Five quantum particles joined as a network of 8 bonds: bounds from springs

Five distinguishable particles of mass 1 move in the two-dimensional continuum at zero total momentum. They are bonded along 12, 14, 15, 24, 25, 34, 35, 45, and H = Σpᵢ²/2mᵢ + Σ_bonds v(r), with ħ = 1. Bound the ground-state energy E for v = −1/r and v = r.

Bounds are rounded outwards (lower ones down, upper ones up), and the constants in their formulas in the safe direction; error margins can move even an exact value by one in its last digit. Percentages come from the printed numbers.

If the kinetic energy is at least Σap², with each p conjugate to its bond, then E is at least the sum of the lowest levels e(a) of ap² + v. The naive split divides each particle's 1/2m equally among its bonds. Any springs kr²/2 on the bonds give a split that wastes nothing: if their ground state has ⟨r²⟩ = D on a bond, then a = kD²/2 and p = Σₗ⟨rₗ·r⟩pₗ/⟨r²⟩ (optimized Hall–Post). In the tables D, a and e are rounded down in turn, and sums count each bond of a row. For k = 1 the normal modes' z = ω² solve (z − 2)(z − 4)(z − 5)² = 0, and are 2, 4, 5, 5, so Σω = ΣD ≈ 7.886.
bonds | naive a | D | a
12 | 1/6 + 1/6 = 1/3 | 0.999999 | 0.499999
14, 15, 24, 25 | 1/6 + 1/8 = 7/24 | 0.964135 | 0.464778
34, 35 | 1/4 + 1/8 = 3/8 | 1.067689 | 0.569979
45 | 1/8 + 1/8 = 1/4 | 0.894427 | 0.399999

For v = −1/r, scaling gives e(a) = −1/a. The best springs obey k ∝ 1/D^(3/2), solved by iteration (0.04 s) and rounded.
bond | naive e | e at k = 1 | tuned k | D | a | e
12 | −3.000 | −2.001 | 0.83 | 1.0783 | 0.4825 | −2.073
14 (×4) | −3.429 | −2.152 | 0.89 | 1.0294 | 0.4715 | −2.121
34 (×2) | −2.667 | −1.755 | 0.63 | 1.2969 | 0.5298 | −1.888
45 | −4.000 | −2.501 | 1 | 0.9523 | 0.4534 | −2.206
Summing over bonds gives E ≥ −26.050 (naive), −16.620 (k = 1) and −16.539 (tuned k). Parabolas α + 1.34 kr²/2 that touch v lie above it, so envelope theory gives Σα + Σω ≤ −12.405 + 7.147 × √1.34, and E ≤ −4.131. A Gaussian with variances sD has ⟨H⟩ ≤ 1.7866/s − 9.6333/√s, so E ≤ −12.985 at s = 0.138. Write it as exp(−ρ²/4s). Any function of this hyperradius ρ sees at most −0.89330∇² − 24.596/ρ in 8 dimensions, the operator that reproduces those terms, so E ≤ −13.820. A sum of 50 Gaussians reaches −14.814 (4.2 s).
Thus −16.539 ≤ E ≤ −14.814. Relative to the best upper bound, the three splits fall short by 76%, 12% and 12%, and the envelope misses by 72%. Tuning the springs closes 4% of the gap left at k = 1.

For v = r, scaling gives e(a) ≥ 1.73721 a^(1/3). The best springs obey k ∝ 1/√D, solved by iteration (0.04 s) and rounded.
bond | naive e | e at k = 1 | tuned k | D | a | e
12 | 1.204 | 1.37882 | 0.94 | 1.025978 | 0.494736 | 1.37396
14 (×4) | 1.152 | 1.34565 | 0.96 | 0.985217 | 0.465913 | 1.34675
34 (×2) | 1.252 | 1.44036 | 0.9 | 1.116781 | 0.561239 | 1.43296
45 | 1.094 | 1.27998 | 1 | 0.910975 | 0.414937 | 1.29572
Summing over bonds gives E ≥ 9.410 (naive), 10.92212 (k = 1) and 10.92260 (tuned k). Parabolas α + 1.07 kr²/2 that touch v lie above it, so envelope theory gives Σα + Σω ≤ 3.950 + 7.669 × √1.07, and E ≤ 11.883. A Gaussian with variances sD has ⟨H⟩ ≤ 1.9173/s + 10.091 √s, so E ≤ 10.964 at s = 0.525. Functions of its hyperradius see at most −0.95865∇² + 3.6807 ρ in 8 dimensions, so E ≤ 10.950. A sum of 50 Gaussians reaches 10.940 (8.0 s).
Thus 10.92260 ≤ E ≤ 10.940. Relative to the best upper bound, the three splits fall short by 14%, 0.16% and 0.16%, and the envelope misses by 8.6%. Tuning the springs closes 3% of the gap left at k = 1.